Sharing out the kinetic energy in H₅⁴⁺ as a piece of the body-centred cubic lattice

Nuclei 1–5, each of charge 1, are fixed at (0,0,1), (1,1,0), (1,1,2), (2,2,1) and (3,3,2), in units of 1/√3. An electron in ℝ³, at distances r₁, …, r₅ from them, has H = −½Δ − 1/r₁ − … − 1/r₅ in atomic units. How well do fragments of fewer than 5 nuclei bound its ground energy E from below?

Bounds are rounded outwards (lower ones down, upper ones up). Gaps, and the percentages of them closed, come from the printed bounds.

The point group is Cs, and no two sites are equivalent. The distances are
site | to 1 | to 2 | to 3 | to 4 | to 5
1 | 0 | 1 | 1 | 1.63 | 2.52
2 | 1 | 0 | 1.15 | 1 | 2
3 | 1 | 1.15 | 0 | 1 | 1.63
4 | 1.63 | 1 | 1 | 0 | 1
5 | 2.52 | 2 | 1.63 | 1 | 0

If H is an average of Hamiltonians with charges on fewer sites, E is at least the average of their ground energies, since H's ground state is a trial state for each of these fragments. Single atoms do best with charge 5 each and the weights 1/5, 1/5, 1/5, 1/5 and 1/5, which gives E ≥ −12.5. For more sites, a search with linear programs picks weights, and charges in steps of 0.5. Beyond pairs it skips some sets of sites, favouring the most spread out. Pairs are certified in spheroidal coordinates, larger fragments by Birman–Schwinger.

With nearest-neighbour pairs:
−½Δ − 2/r₁ − 3/r₂ (sites 1 apart) ≥ −6.651, weight 1/3
−½Δ − 2/r₁ − 3/r₃ (sites 1 apart) ≥ −6.651, weight 1/6
−½Δ − 3/r₃ − 2/r₄ (sites 1 apart) ≥ −6.651, weight 1/6
−½Δ − 2/r₄ − 3/r₅ (sites 1 apart) ≥ −6.651, weight 1/3
The charges add up: (1/3)(2) + (1/6)(2) = 1 on {1}; (1/3)(3) = 1 on {2}; (1/6)(3) + (1/6)(3) = 1 on {3}; (1/6)(2) + (1/3)(2) = 1 on {4}; (1/3)(3) = 1 on {5}. So E ≥ −(1/3)(6.651) − (1/6)(6.651) − (1/6)(6.651) − (1/3)(6.651) ≥ −6.651.

With all pairs:
−½Δ − 2.5/r₁ − 2.5/r₄ (sites 1.63 apart) ≥ −4.931, weight 2/5
−½Δ − 2.5/r₂ − 2.5/r₃ (sites 1.15 apart) ≥ −5.799, weight 1/5
−½Δ − 2.5/r₂ − 2.5/r₅ (sites 2 apart) ≥ −4.528, weight 1/5
−½Δ − 2.5/r₃ − 2.5/r₅ (sites 1.63 apart) ≥ −4.931, weight 1/5
The charges add up: (2/5)(2.5) = 1 on {1}; (1/5)(2.5) + (1/5)(2.5) = 1 on {2}; (1/5)(2.5) + (1/5)(2.5) = 1 on {3}; (2/5)(2.5) = 1 on {4}; (1/5)(2.5) + (1/5)(2.5) = 1 on {5}. So E ≥ −(2/5)(4.931) − (1/5)(5.799) − (1/5)(4.528) − (1/5)(4.931) ≥ −5.024.

With triples:
−½Δ − 1.5/r₁ − 1/r₂ − 1.5/r₄ (sites 1, 1.63, 1 apart) ≥ −3.445, weight 1/23
−½Δ − 1.5/r₁ − 1/r₂ − 2/r₄ ≥ −4.160, weight 2/23
−½Δ − 1.5/r₁ − 1/r₃ − 1.5/r₄ (sites 1, 1.63, 1 apart) ≥ −3.445, weight 3/23
−½Δ − 2/r₁ − 1/r₃ − 2/r₄ ≥ −4.698, weight 5/23
−½Δ − 2/r₁ − 1.5/r₄ − 1.5/r₅ (sites 1.63, 2.52, 1 apart) ≥ −3.946, weight 2/23
−½Δ − 2/r₂ − 1.5/r₃ − 2/r₅ (sites 1.15, 2, 1.63 apart) ≥ −4.628, weight 10/23
The charges add up: (1/23)(1.5) + (2/23)(1.5) + (3/23)(1.5) + (5/23)(2) + (2/23)(2) = 1 on {1}; (1/23)(1) + (2/23)(1) + (10/23)(2) = 1 on {2}; (3/23)(1) + (5/23)(1) + (10/23)(1.5) = 1 on {3}; (1/23)(1.5) + (2/23)(2) + (3/23)(1.5) + (5/23)(2) + (2/23)(1.5) = 1 on {4}; (2/23)(1.5) + (10/23)(2) = 1 on {5}. So E ≥ −(1/23)(3.445) − (2/23)(4.160) − (3/23)(3.445) − (5/23)(4.698) − (2/23)(3.946) − (10/23)(4.628) ≥ −4.338.

With quadruples:
−½Δ − 1/r₁ − 1.5/r₂ − 1.5/r₃ − 2/r₅ (sites 1, 1, 2.52, 1.15, 2, 1.63 apart) ≥ −4.907, weight 1/4
−½Δ − 1.5/r₁ − 1/r₂ − 1.5/r₄ − 0.5/r₅ (sites 1, 1.63, 2.52, 1, 2, 1 apart) ≥ −3.754, weight 1/4
−½Δ − 1.5/r₁ − 1/r₃ − 1.5/r₄ − 0.5/r₅ (sites 1, 1.63, 2.52, 1, 1.63, 1 apart) ≥ −3.777, weight 1/4
−½Δ − 1.5/r₂ − 1.5/r₃ − 1/r₄ − 1/r₅ (sites 1.15, 1, 2, 1, 1.63, 1 apart) ≥ −4.453, weight 1/4
The charges add up: (1/4)(1) + (1/4)(1.5) + (1/4)(1.5) = 1 on {1}; (1/4)(1.5) + (1/4)(1) + (1/4)(1.5) = 1 on {2}; (1/4)(1.5) + (1/4)(1) + (1/4)(1.5) = 1 on {3}; (1/4)(1.5) + (1/4)(1.5) + (1/4)(1) = 1 on {4}; (1/4)(2) + (1/4)(0.5) + (1/4)(0.5) + (1/4)(1) = 1 on {5}. So E ≥ −(1/4)(4.907) − (1/4)(3.754) − (1/4)(3.777) − (1/4)(4.453) ≥ −4.223.

All 5 nuclei together, with 10 Sturmian shells each, give −4.0679 ≤ E ≤ −4.0631 in 1.7 s. Gaps are measured from −4.0631.
fragments | site sets tried | lower | gap/(−E) | previous gap closed | added time
atoms | 5 | −12.5 | 208% | – | –
nearest-neighbour pairs | 5 | −6.651 | 64% | 69% | 0.2 s
all pairs | 10 | −5.024 | 24% | 63% | 0.3 s
triples | 7 | −4.338 | 6.8% | 71% | 21 s
quadruples | 4 | −4.223 | 3.9% | 42% | 23 s

By weight, the chosen pairs are 1.61 apart, against 1.39 over all 10 pairs. Searching again without one pair takes −5.024 to −5.317 for {1,4}, −5.281 for {2,3}, −5.211 for {2,5} and −5.130 for {3,5}. The pair bound lets each fragment choose its own state, with these uncertified moments:
state | ⟨−½Δ⟩ | ⟨1/r⟩ at 1 | ⟨1/r⟩ at 2 | ⟨1/r⟩ at 3 | ⟨1/r⟩ at 4 | ⟨1/r⟩ at 5
{1,4}, charges 2.5, 2.5 | 2.73 | 1.53 | – | – | 1.53 | –
{2,3}, charges 2.5, 2.5 | 3.02 | – | 1.76 | 1.76 | – | –
{2,5}, charges 2.5, 2.5 | 2.76 | – | 1.46 | – | – | 1.46
{3,5}, charges 2.5, 2.5 | 2.73 | – | – | 1.53 | – | 1.53
all 5 | 1.4 | 0.978 | 1.21 | 1.28 | 1.27 | 0.699
On average they pay 2.79 of kinetic energy for 7.81 of attraction, where the real state pays 1.4 for 5.5.

The nuclei repel by at least 7.988, so the −6.651 from nearest-neighbour pairs, unlike the atoms' bound, puts this geometry above −0.5, the energy of hydrogen and 4 distant bare nuclei.